Free energy of a spin-1/2 Heisenberg cluster of seven sites

Quantum spins a, b, c, d, e, f, g of size 1/2 have H = ΣJ S·S′ = −(a·e + a·f + b·c + d·e + e·f) + b·g + c·g + d·g + e·g + f·g. With ħ and Boltzmann's constant 1, bound F = −T ln Z at T = 1/2.

Bounds are rounded outwards (lower ones down, upper ones up), and the gaps between them come from the printed numbers.

There are 2⁷ = 128 states. With X = S(S + 1) = 3/4, the means mₙ of Hⁿ over them are m₁ = 0, m₂ = ΣJ²XX′/3 = (5×(3/4)² + 5×(3/4)²)/3 = 15/8 and, with four triangles, aef, bcg, deg and efg, m₃ = (2/3)ΣΠ(JX) − ΣJ³XX′/6 = (2/3)(−4×27/64) − 0/6 = −9/8. Exact integer traces give the next ones as 279/32, −1545/128, 14085/256, −112203/1024.

Adding angular momenta, −e·(a + d + f) ≥ −3/4, −a·f ≥ −1/4, −b·c ≥ −1/4 and g·(b + c + d + e + f) ≥ −7/4, so H ≥ −3. Likewise −(a·e + a·f + e·f) ≤ 3/4, −b·c ≤ 3/4, g·(b + c + d + e + f) ≤ 5/4 and −d·e ≤ 3/4, so H ≤ 7/2.

Z/128 is the mean over the spectrum of φ(x) = exp(−2x), whose derivatives alternate in sign. A Gauss, Radau or Lobatto rule replaces the spectrum by a few weighted nodes with the same first K moments. It fixes none, one or both of those two ends as nodes, and the others are the roots of an orthogonal polynomial. By Hermite's remainder it overestimates Z if it has a node at −3, and otherwise underestimates it.
K = 2: Radau gives (5/29) φ(−3) + (24/29) φ(5/8) ≈ 69.56 + 0.24, so F ≥ −4.549.
   Radau gives (98/113) φ(−15/28) + (15/113) φ(7/2) ≈ 2.532 + 0.0001, so F ≤ −2.890.
K = 3: Lobatto gives (499/3874) φ(−3) + 0.8166 φ(11/46) + (71/1300) φ(7/2) ≈ 51.96 + 0.51 + 5×10⁻⁵, so F ≥ −4.407.
   Gauss, from the roots of 40x² + 24x − 75, gives 0.3930 φ((−6 − √786)/20) + 0.6070 φ((−6 + √786)/20) ≈ 11.82 + 0.07, so F ≤ −3.663.
K = 4: Radau, from the roots of 284x² − 216x − 291, gives (161/1942) φ(−3) + 0.5048 φ(−0.7010) + 0.4123 φ(1.462) ≈ 33.45 + 2.05 + 0.02, so F ≥ −4.212.
   Radau, from the roots of 998x² + 1275x − 1509, gives 0.29321 φ(−2.0244) + 0.6829 φ(0.7469) + 0.02387 φ(7/2) ≈ 16.81 + 0.15 + 2×10⁻⁵, so F ≤ −3.841.
K = 5: Lobatto, from the roots of 19456x² − 4178x − 22475, gives 0.07334 φ(−3) + 0.4176 φ(−0.9728) + 0.4997 φ(1.188) + 0.009398 φ(7/2) ≈ 29.59 + 2.92 + 0.05 + 9×10⁻⁶, so F ≥ −4.168.
   Gauss, from the roots of 7728x³ + 8072x² − 31092x − 6441, gives 0.15949 φ(−2.5133) + 0.5362 φ(−0.1988) + 0.3043 φ(1.668) ≈ 24.31 + 0.80 + 0.01, so F ≤ −4.037.
K = 6: Radau, from the roots of 7088x³ − 3432x² − 20276x + 5195, gives 0.05897 φ(−3) + 0.2226 φ(−1.596) + 0.4954 φ(0.2511) + 0.2230 φ(1.829) ≈ 23.79 + 5.42 + 0.30 + 0.01, so F ≥ −4.119.
   Radau, from the roots of x³ + 1.6037x² − 3.3090x − 1.6789, gives 0.13498 φ(−2.6216) + 0.4825 φ(−0.4394) + 0.3784 φ(1.457) + 0.004120 φ(7/2) ≈ 25.55 + 1.16 + 0.02 + 4×10⁻⁶, so F ≤ −4.068.

Twenty traces took <0.01 s. Gaps are relative to −T ln 128 − F, which is 1.68 at the last row's midpoint, and some odd K are skipped.
K | F ≥ | F ≤ | gap
6 | −4.119 | −4.068 | 3.0%
7 | −4.111 | −4.095 | 0.95%
8 | −4.1039 | −4.0992 | 0.28%
9 | −4.1030 | −4.1018 | 0.071%
10 | −4.10246 | −4.10216 | 0.018%
12 | −4.102367 | −4.102353 | 0.00083%
14 | −4.10236227 | −4.10236185 | 2.5×10⁻⁵%
For the lower bound at K = 6, the bond-by-bond floor −5 gives −4.337, and the floor −2.98 from a certified diagonalization gives −4.117.

The susceptibility has χT = tr M²e^(−H/T)/Z, with M = ΣSᶻ. The same rules bound that trace, on the spectrum weighted by M², and it is divided by the opposite bound on Z. The mean of M² over all states is ΣX/3 = 7/4, that of M²H is (2/9)ΣJXX′ = 0, and higher powers of H give 99/32, −195/64, 2141/128, −16825/512. With K = 12:
T | F ≥ | F ≤ | χT ≥ | χT ≤
2 | −10.206 | −10.205 | 1.755 | 1.756
1 | −5.846 | −5.845 | 1.864 | 1.865
1/2 | −4.103 | −4.102 | 2.263 | 2.264
1/4 | −3.462 | −3.460 | 2.67 | 2.70
1/8 | −3.21 | −3.19 | 2.70 | 3.14